A two-dimensional exciton near a dielectric interface in a magnetic field

At the distance d = 0.25 begins a medium with 3 times the permittivity, so v = 1/r − 0.5/√(r² + 0.25). In excitonic units the relative motion in the continuum plane has H = −½∇² + V, with V = −v + 0.005r² for equal masses and zero pseudomomentum in a field B = 0.2. Enclose E, the lowest level with angular momentum m = 3.

Bounds are rounded outwards (lower ones down, upper ones up), and coefficients so as to raise the parabola. Gaps and percentages come from the printed numbers.

On radial functions, with measure r dr, H = −½(d²/dr² + (1/r)d/dr) + 4.5/r² + V. Near 0, v ≈ 1/r − 1, and far out v ≈ 0.5/r + 0.0625/r³. Since V ≥ −1/r, the Coulomb level with no nodes, n = 7/2, gives E ≥ −1²/(2·3.5²) = −2/49. V is concave in r², so it lies below the parabola −0.1257 + 0.00617r² that touches at r = 6. Its frequency is ω = √0.01234, so E ≤ −0.1257 + 4ω ≤ 0.3187.

The positive function ψ = r³ (r + 310)^(6510) exp(−(149/7)r) has
  Hψ/ψ = V − 22201/98 + 1/r + 138643.5/(r + 310) − 21186795/(r + 310)².
Interval arithmetic shows that this exceeds 0.293 everywhere, so by Barta's theorem E does too.
Some values, each from the unrounded v:
r | r·v | V | parabola | Hψ/ψ
0.2 | 0.814 | −4.07 | −0.125 | 1.15
0.6 | 0.616 | −1.02 | −0.123 | 0.859
1 | 0.553 | −0.548 | −0.120 | 0.660
3 | 0.507 | −0.124 | −0.0702 | 0.359
4 | 0.504 | −0.0460 | −0.0270 | 0.318
6 | 0.502 | 0.0964 | 0.0964 | 0.294
9 | 0.501 | 0.349 | 0.374 | 0.337
10 | 0.501 | 0.450 | 0.491 | 0.368
30 | 0.500 | 4.48 | 5.43 | 2.47

Temple's E ≥ ⟨H⟩ − variance/(ρ − ⟨H⟩) needs a floor ρ under all but one level of m = 3. Counting nodes in a staircase below V gives ρ = 0.507. The trial φ = r³ (1 + (187/350)r)exp(−0.82r) has Hφ = r³ (4817/4375 − (314347/1750000)r)exp(−0.82r) + (V + 1/r)φ, so ⟨H⟩ ≈ 0.23246 − 0.09796 + 0.18540 = 0.31990, the first term being kinetic, with variance 0.00543. Subtracting 0.00543/0.187 gives E ≥ 0.290.

Lehmann's and Ritz's bounds from r³ (1 + (α − 2/7)r)exp(−αr), with a geometric sequence of α chosen afresh in each row. The moments (uncertified) are Ritz's, and the variance is that of the mixture with the highest Temple bound. Gaps are relative to the last ⟨v⟩.
functions | first α | ratio | ⟨r⟩ | ⟨v⟩ | variance | lower | upper | gap/⟨v⟩ | seconds, given the α
1 | 0.82 | – | 5.78 | 0.0980 | 0.0054 | 0.290 | 0.320 | 0.32 | 0.006
2 | 1 | 1.2 | 5.65 | 0.0968 | 0.0022 | 0.3027 | 0.3121 | 0.10 | 0.005
3 | 1 | 1.2 | 5.83 | 0.0940 | 7.4e-4 | 0.3068 | 0.3107 | 0.041 | 0.009
5 | 0.6 | 1.2 | 5.77 | 0.0943 | 2.5e-4 | 0.30841 | 0.30913 | 0.0076 | 0.01
8 | 0.7 | 1.2 | 5.77 | 0.0943 | 2.7e-5 | 0.308898 | 0.308956 | 6.2e-4 | 0.01
12 | 0.5 | 1.2 | 5.76 | 0.0943 | 7.1e-7 | 0.3089409 | 0.3089443 | 3.6e-5 | 0.03
17 | 0.3 | 1.2 | 5.76 | 0.0943 | 3.5e-7 | 0.3089425 | 0.3089441 | 1.7e-5 | 0.03

So 0.3089425 ≤ E ≤ 0.3089441. Half of the variance comes from r < 5.2 with one function, and from r < 8.2 with 17. Relative to ⟨v⟩, the earlier lower bounds fall short of the best upper one by 371% (Coulomb) and 17% (Barta).

Varying B:
B | parabola | lower | upper
0.07 | 0.09108 | 0.084991 | 0.084992
0.14 | 0.2118 | 0.203417 | 0.203423
0.2 | 0.3187 | 0.308942 | 0.308945
0.28 | 0.4643 | 0.452599 | 0.452607
0.56 | 0.9846 | 0.968303 | 0.968326